Thermal correlation of the spin-½ Heisenberg antiferromagnet on the square lattice with two types of bond at T = 20

The infinite square lattice has sites A and B in each cell (x,y). With a bare letter meaning cell 0, the bonds of type 1 are the translates of A–A(0,1), A–B and B–B(0,1); those of type 2 are the translates of A–B(−1,0). Each site has Pauli matrices σ = (X, Y, Z), and H is the sum of σᵢ·σⱼ over bonds of type 1 and 2 σᵢ·σⱼ over bonds of type 2. Bound ⟨Z₁Z₂⟩, where spin 1 is on A and spin 2 is on B(−1,0), in any equilibrium state at temperature T = 20 that has all of H's symmetries.

Bounds are rounded outwards (lower ones down, upper ones up), unless marked "about". Gaps come from the printed numbers.

In equilibrium no local operator a can lower the free energy, which gives the energy–entropy balance ⟨a†[H,a]⟩/T ≥ ⟨a†a⟩ ln(⟨a†a⟩/⟨aa†⟩). The right side is convex, and so at least its tangent (1 + t)⟨a†a⟩ − c⟨aa†⟩ whenever c ≥ eᵗ.

Number the nearby sites 3 = A(0,1), 4 = A(0,−1), 5 = B, 6 = A(−1,0), 7 = B(−1,1), 8 = B(−1,−1). Then [H, Z₁] = −2iY₁X₃ − 2iY₁X₄ + 2iX₁Y₃ + 2iX₁Y₄ − 2iY₁X₅ + 2iX₁Y₅ − 4iY₁X₂ + 4iX₁Y₂, and so on. Symmetry, with complex conjugation, reduces the averages needed below to m₁ = ⟨Z₁Z₂⟩, m₂ = ⟨Z₁Z₅⟩, m₃ = ⟨Z₁Z₃⟩, m₄ = ⟨Z₂Z₅⟩ and m₅ = ⟨Z₂Z₃⟩. Each inequality is scaled to whole numbers.

For a lower bound:
a = X₂ − X₁ − iY₁Z₂ + iZ₁Y₂ has ⟨a†a⟩ = 4 − 12m₁, ⟨aa†⟩ = 4 + 4m₁ and ⟨a†[H,a]⟩ = 32 − 96m₁ − 24m₂ − 48m₃ + 24m₄ + 48m₅, and with t = 1, c = 11/4 gives 23 + 151m₁ − 6m₂ − 12m₃ + 6m₄ + 12m₅ ≥ 0.
The positive operator (1 − X₂X₃)(1 + X₁X₃) gives 1 − m₁ + m₃ − m₅ ≥ 0.
The positive operator (1 − X₂X₅)(1 + X₁X₅) gives 1 − m₁ + m₂ − m₄ ≥ 0.
Added with weights 1, 11, 6, these make 40 + 134m₁ − m₃ + m₅ ≥ 0. As no m exceeds 1 in size, m₁ ≥ −21/67, about −0.313.

For an upper bound:
a = X₂ − X₁ + iY₁Z₂ − iZ₁Y₂ has ⟨a†a⟩ = 4 + 4m₁, ⟨aa†⟩ = 4 − 12m₁ and ⟨a†[H,a]⟩ = −32 − 32m₁ − 24m₂ − 48m₃ − 8m₄ − 16m₅, and with t = 1/2, c = 5/3 gives −7 − 207m₁ − 9m₂ − 18m₃ − 3m₄ − 6m₅ ≥ 0.
The positive operator (1 + X₂X₃)(1 + X₁X₃) gives 1 + m₁ + m₃ + m₅ ≥ 0.
Added with weights 1, 4, these make −3 − 203m₁ − 9m₂ − 14m₃ − 3m₄ − 2m₅ ≥ 0. As no m exceeds 1 in size, m₁ ≤ 25/203, about 0.123.

Imposing this for every a on k connected sites, at 12 equally spaced t up to ±0.55, with stationarity and positive density matrices on k + 1 sites, is a semidefinite program. Gaps are relative to the size of a 14-site cluster's uncertified −0.11.
k | shapes of k sites | unknown averages | m₁ ≥ | m₁ ≤ | gap | time
1 | 1 | 3 | −1.000 | 0.334 | 1213% | 0.09 s
2 | 3 | 7 | −0.196 | −0.071 | 114% | 0.3 s
3 | 4 | 71 | −0.131 | −0.086 | 41% | 2 s

At k = 3, the range is [−0.952, 0.334] without the balance inequalities, [−0.235, −0.081] with only the negative t, [−0.131, −0.072] with only the positive t, and [−0.131, −0.085] with four t up to ±0.45. Leaving out stationarity changes neither end by as much as 0.001. At other temperatures, with the t spaced to suit, it is [−0.027, −0.024] at T = 80, [−0.057, −0.048] at T = 40, [−0.334, −0.114] at T = 10 and [−0.655, −0.048] at T = 5.